Glauber dynamics of the Ising model with mixed couplings on the square bilayer

Every site of the square bilayer (each site has 4 in-plane bonds and 1 interlayer bond) has a spin + or −. A configuration's weight has a factor 3/4 per in-plane bond with equal spins and 5/2 per interlayer bond with equal spins. At rate 1 each site is redrawn given the rest. Bound the generator's least nonzero decay rate Δ, for all large periodic systems whose sides are multiples of 6 cells.

All bounds and ranges are rounded outwards (lower limits down, upper ones up). The percentage width comes from the printed bounds.

Dobrushin's bound. A one-site difference between two coupled copies heals at rate 1. It spreads to a neighbour no faster than its influence, the total variation by which it changes that neighbour's law. So Δ ≥ 1 − Σ influence. Throughout, outside neighbours are treated as independent, even if shared or adjacent, which only adds cases. A site's law, as one neighbour (the partner) changes, with one row for each value of its odds:
other neighbours | odds +:− without the partner | P(+) if the partner is +, − | influence (decimals rounded up)
in-plane bond:
in-plane +++, interlayer + | 135:128 | 405/917, 45/77 | 0.1428
in-plane +++, interlayer − | 27:160 | 81/721, 9/49 | 360/5047
in-plane ++−, interlayer + | 15:8 | 45/77, 5/7 | 10/77
in-plane ++−, interlayer − | 3:10 | 9/49, 2/7 | 5/49
in-plane +−−, interlayer + | 10:3 | 5/7, 40/49 | 5/49
in-plane +−−, interlayer − | 8:15 | 2/7, 32/77 | 10/77
in-plane −−−, interlayer + | 160:27 | 40/49, 640/721 | 360/5047
in-plane −−−, interlayer − | 128:135 | 32/77, 512/917 | 0.1428
interlayer bond:
in-plane ++++ | 81:256 | 405/917, 81/721 | 0.3294
in-plane +++− | 9:16 | 45/77, 9/49 | 216/539
in-plane ++−− | 1:1 | 5/7, 2/7 | 3/7
in-plane +−−− | 16:9 | 40/49, 32/77 | 216/539
in-plane −−−− | 256:81 | 640/721, 512/917 | 0.3294
With the largest influences rounded up, 1 − (4·0.1428 + 1·3/7) gives Δ ≥ 1/4375.

Pairs. Minus the generator is a sum H of projectors hₓ = 1 − (conditional average over site x), which commute unless adjacent, so H² ≥ H + Σ{h,h′} over bonds. Also {h,h′} ≥ −c(h + h′), with c the two sites' maximal correlation given the rest. The largest distinct values:
bond | their odds without each other | joint weights | c²
in-plane | 135:128, 135:128 | [[18225,23040], [23040,16384]] | 0.02038
interlayer | 1:1, 1:1 | [[5,2], [2,5]] | 21²/(7·7·7·7) = 9/49
So the largest c on each bond equals the largest influence, and this gains nothing on Dobrushin.

The coefficient of h may depend on the other sites, which h leaves alone. An exact check shows {h,h′} + ah + a′h′ ≥ 0 with these a, listed by the site's odds without its partner, for partner +, −:
in-plane bond: 135:128 → 0.153, 0.137; 160:27 → 0.071, 0.076; 27:160 → 0.076, 0.071; 128:135 → 0.137, 0.153; 15:8 → 0.132, 0.13; 3:10 → 0.107, 0.101; 10:3 → 0.101, 0.107; 8:15 → 0.13, 0.132
interlayer bond: 81:256 → 0.278, 0.585; 256:81 → 0.585, 0.278; 9:16 → 0.358, 0.498; 16:9 → 0.498, 0.358; 1:1 → 0.429, 0.429
Over its bonds, a site's a add up, for example, to 4·0.153 + 0.278 = 0.89 amid in-plane ++++, interlayer +; 0.137 + 3·0.132 + 0.358 = 0.891 amid in-plane +++−, interlayer +; 2·0.13 + 2·0.101 + 0.429 = 0.891 amid in-plane ++−−, interlayer +; 0.071 + 3·0.107 + 0.498 = 0.89 amid in-plane +++−, interlayer −; 2·0.101 + 2·0.13 + 0.429 = 0.891 amid in-plane ++−−, interlayer −; 0.071 + 3·0.107 + 0.498 = 0.89 amid in-plane +−−−, interlayer +; 0.137 + 3·0.132 + 0.358 = 0.891 amid in-plane +−−−, interlayer −. The largest possible sum is 0.891, so Δ ≥ 0.109.

Clusters. A semidefinite program shares the products in H² among the bonds and the connected sets of k sites, so that each set's Σb{h,h′} + Σah is ≥ 0 for every boundary. Then Δ ≥ 1 − Σa, summed over the sets that contain a site.
k | shapes | boundary cases | Δ ≥ (each a constant) | Δ ≥ (each a depends on the neighbours) | unknowns in the latter | seconds
2 | 2 | 51 | none | 0.111 | 26 | 0.06
3 | 2 | 427 | 0.0652 | 0.125 | 107 | 0.9
4 | 7 | 4042 | 0.116 | 0.140 | 299 | 65
Without the positive products of non-neighbours, k = 4 gives 0.135.

Upper bound. Δ ≤ ⟨H²⟩/⟨H⟩ for any test function. Take Σεₓuₓ, with u = 1, −1 on +, − and ε changing sign across in-plane bonds only. With dₓ = hₓuₓ, the ratio is 1 + 2Σ_bonds Re(ε*ε′)⟨dd′⟩/Σ_sites |ε|²⟨d²⟩. Each average lies between its extremes over all boundary conditions of a surrounding patch:
patch | ⟨d²⟩ | ⟨dd′⟩ in-plane | ⟨dd′⟩ interlayer | Δ ≤
10 sites (0.04 s) | 0.629 to 0.793 | 0.0588 to 0.0955 | −0.313 to −0.248 | 0.391
14 sites (0.07 s) | 0.671 to 0.754 | 0.0655 to 0.0888 | −0.306 to −0.261 | 0.307
20 sites (1 s) | 0.691 to 0.746 | 0.0721 to 0.0819 | −0.299 to −0.274 | 0.247
Per cell, the last is 1 + (−8·0.0721 − 2·0.274)/(2·0.746). So 0.140 ≤ Δ ≤ 0.247, a width of 43% of the upper bound.